Ranking 4 shapes of H₆⁵⁺

Shape I: Sites 1–6 are fixed in the xy plane at (0,2), (1,1), (2,0), (2,2), (4,2) and (6,2), with x in units of 0.7 and y in units of 0.7√3.
Shape II: Sites 1–6 are fixed in the xy plane at (0,0), (1,1), (3,1), (5,1), (6,0) and (7,1), with x in units of 0.7 and y in units of 0.7√3.
Shape III: Sites 1–6 are fixed in the xy plane at (0,0), (0,2), (1,1), (2,0), (2,2) and (3,1), with x in units of 0.7 and y in units of 0.7√3.
Shape IV: Sites 1–6 are fixed in the xy plane at (0,0), (1,1), (3,1), (4,0), (4,2) and (5,1), with x in units of 0.7 and y in units of 0.7√3.
Each site holds a proton. An electron in ℝ³ has H = −½Δ − Σ Zᵢ/rᵢ in atomic units, Zᵢ being the 6 charges and rᵢ its distances to them. How do I, II, III and IV rank by the ground energy E, and by E + U with the nuclear repulsion U?

Bounds are rounded outwards (lower ones down, upper ones up). Differences and the percentage come from the printed bounds.

First, each one's point group, its repulsion, and the upper bound from an atomic orbital exp(−Zᵢrᵢ) on the best site:
I (Cs): U = 6/1.4 + 2/√5.88 + 4/2.8 + 2/√13.72 + 1/4.2 is in [7.3171, 7.3172]. Site 4 feels the potential 3/1.4 + 1/2.42 + 1/2.8 ≈ 2.91, and gives E ≤ −3.08.
II (Cs): U = 6/1.4 + 2/√5.88 + 2/2.8 + 2/√13.72 + 2/4.2 + 1/√25.48 is in [7.0390, 7.0391]. Site 4 feels the potential 3/1.4 + 1/2.8 + 1/3.70 ≈ 2.77, and gives E ≤ −2.95.
III (C₂v): U = 9/1.4 + 4/√5.88 + 2/2.8 is in [8.7924, 8.7925]. Site 3 feels the potential 5/1.4 ≈ 3.57, and gives E ≤ −3.55.
IV (Cs): U = 7/1.4 + 4/√5.88 + 2/2.8 + 2/√13.72 is in [7.9038, 7.9039]. Site 3 feels the potential 4/1.4 + 1/2.42 ≈ 3.27, and gives E ≤ −3.34.

By Lieb's monotonicity theorem, E can't fall if none of the 15 distances shrinks.
E(III) ≤ E(I): sending III's sites 1–6 to I's 1, 6, 4, 2, 5, 3 stretches R₁₂ from 2.42 to 4.2, R₁₆ from 2.42 to 2.8, R₂₃ from 1.4 to 2.8, R₂₄ from 2.8 to 3.70, R₂₆ from 2.42 to 3.70, R₃₆ from 1.4 to 2.42 and 1 more.
E(III) ≤ E(II): sending III's sites 1–6 to II's 1, 5, 4, 2, 6, 3 stretches R₁₂ from 2.42 to 4.2, R₁₃ from 1.4 to 3.70, R₁₅ from 2.8 to 5.05, R₂₄ from 2.8 to 3.70, R₃₄ from 1.4 to 2.8, R₄₅ from 2.42 to 4.2 and 1 more.
E(III) ≤ E(IV): sending III's sites 1–6 to IV's 2, 4, 3, 1, 6, 5 stretches R₃₄ from 1.4 to 2.42, R₄₅ from 2.42 to 3.70 and R₄₆ from 1.4 to 3.70.

Write E = −k²/2. Relative to −½Δ + k²/2, each k/rᵢ has the eigenvalue 1/n on the nth shell of Sturmians (hydrogen orbitals with exponent k) about its site. Raising these to 1/(N+1) past shell N can only strengthen the attraction, and dropping them only weaken it, so finite matrices enclose E (Birman–Schwinger). The table has these enclosures, and how many of the 6 pairs they order.
N | I | II | III | IV | by E | by E+U | time
2 | [−4.18, −2.31] | [−4.14, −2.18] | [−4.42, −2.82] | [−4.29, −2.54] | 0 | 0 | 50 ms
4 | [−3.55, −3.19] | [−3.41, −2.92] | [−4.04, −3.89] | [−3.76, −3.48] | 4 | 5 | 70 ms
6 | [−3.487, −3.414] | [−3.30, −3.18] | [−4.011, −3.986] | [−3.713, −3.663] | 6 | 5 | 0.2 s
8 | [−3.476, −3.453] | [−3.282, −3.247] | [−4.006, −3.994] | [−3.705, −3.688] | 6 | 6 | 0.7 s
10 | [−3.473, −3.462] | [−3.277, −3.262] | [−4.0041, −3.9978] | [−3.7021, −3.6940] | 6 | 6 | 2.6 s

With the best bounds above, the differences in E are IV − III in [0.295, 0.311], I − IV in [0.221, 0.241] and II − I in [0.185, 0.211]. So III < IV < I < II. The widest enclosure is 2.1% of the least difference between III and II, 0.7208. The differences in E + U are I − II in [0.067, 0.094], IV − I in [0.346, 0.366] and III − IV in [0.578, 0.593]. So II < I < IV < III.